5 + 5 unequal charges on the sphere S³ with the Coulomb repulsion 1/r

10 classical particles lie on the unit sphere in ℝ⁴: 5 of kind A with charge q = 1 and 5 of kind B with charge q = 6. A pair at chord distance r has the energy qq′ times 1/r. Enclose the lowest total energy E₀.

Bounds are rounded outwards (lower ones down, upper ones up). Unless stated otherwise, gaps come from the printed bounds, and shares of the gap are rounded so that they add up.

With t = x·y = 1 − r²/2, two unit charges have f(t) = 1/(2 − 2t)^(1/2). The zonal polynomials of S³ are P₁ = t, P₂ = (4t² − 1)/3, P₃ = 2t³ − t, P₄ = (16t⁴ − 12t² + 1)/5, … By the addition theorem, Σ_ij z_i z_j P_k(t_ij) ≥ 0 for any weights z.

First take z = q. Then any h = Σ c_k P_k ≤ f with c₁, c₂, … ≥ 0 gives E₀ ≥ [1225c₀ − 185h(1)]/2, as Σq = 35 and Σq² = 185. That is the Delsarte–Yudin problem for M = 245/37 ≈ 6.622 equal particles. If their low multipoles vanished, a particle's partners would have Σ t^j = M⟨t^j⟩ − 1, with the uniform average ⟨t^j⟩, that is −1, 0.6554, −1, … The best h of degree m touches f at the nodes t of their Gauss or Radau rule, with weights w, and proves 92.5 Σ w f. The table uses the unrounded t and w.
m | t (w) | f(t) | lower bound
1 | −0.178 (5.62) | 0.6515 | 338.79
2 | −1 (0.63), −0.075 (4.99) | 0.5000, 0.6821 | 344.13

A single h touches f at the same t for all pairs, whatever their charges. Instead give pairs of the kinds a and b their own h_ab = c_ab + Σ G_k[a, b] P_k ≤ f. If the matrices G_k are positive semidefinite, each multipole term T_k = ½ Σ_ij q_i q_j G_k[a_i, a_j] P_k(t_ij) is nonnegative, and E is a constant plus Σ_pairs qq′(f − h_ab) + Σ T_k. A certificate of degree 3, checked in interval arithmetic, is
h_AA = 0.78297 + 0.5349 P₁ + 0.3747 P₂ + 0.2435 P₃
h_AB = 0.76699 + 0.4157 P₁ + 0.1878 P₂ + 0.0391 P₃
h_BB = 0.73529 + 0.3232 P₁ + 0.0942 P₂ + 0.0063 P₃
The G_k pass an exact positivity test, with determinants 7.3×10⁻⁵, 2.8×10⁻⁵, 5.2×10⁻⁶. The constant is qq′c_ab for each pair, less ½q² Σ_k G_k[a, a] for each particle:
E₀ ≥ 10 × 0.78297 + 150 × 0.76699 + 360 × 0.73529 − 2.5 × 1.1531 − 90 × 0.4237 = 346.56685.

Semidefinite programs give the best certificates. The middle columns are the dual optimum's nearest shell with at least 0.05 partners, as t (partners), and are uncertified.
degree | A around A | A around B | B around B | lower bound | seconds
1 | 0.094 (4) | −0.058 (5) | −0.235 (4) | 339.63 | 0.07
2 | 0.385 (4) | 0.139 (3.92) | −0.197 (3.87) | 345.89 | 0.1
3 | 0.607 (1.21) | 0.174 (4.22) | −0.208 (3.8) | 346.607 | 0.1
4 | 0.584 (1.25) | 0.186 (4.11) | −0.206 (3.8) | 346.754 | 0.2
7 | 0.589 (1.09) | 0.19 (4.13) | −0.209 (3.8) | 346.755 | 0.2
14 | 0.589 (1.09) | 0.19 (4.13) | −0.209 (3.8) | 346.755 | 0.4

The best of 800 numerical descents has its nearest pairs in these ranges (up to four in a row).
pairs | t (partners) | energy of all such pairs
A around A | −0.25 (4) | 6.325
A around B | 0.25 (4), −1 (1) | 112.980
B around B | −0.25 (4) | 227.684
So 346.755 ≤ E₀ ≤ 346.989. Relative to the correlation energy (the 94.40 saved over random positions), the gap is 3.0% with a single h of degree 2, and with matrices 7.8% at degree 1, 1.2% at 2, 0.40% at 3, 0.25% at 4, 0.25% at 7 and 0.25% at 14.

From unrounded values, the last gap comes from f − h on AB pairs (35%), T₄ (16%), T₅ (16%), f − h on AA pairs (14%) and other terms, each no larger (19% in all). In the degree-14 certificate, the top eigenvectors of G₁, G₂, …, times the charges, weight a B 4.64, 2.92, 0.88, −0.62 times as much as an A, against the charge ratio 6.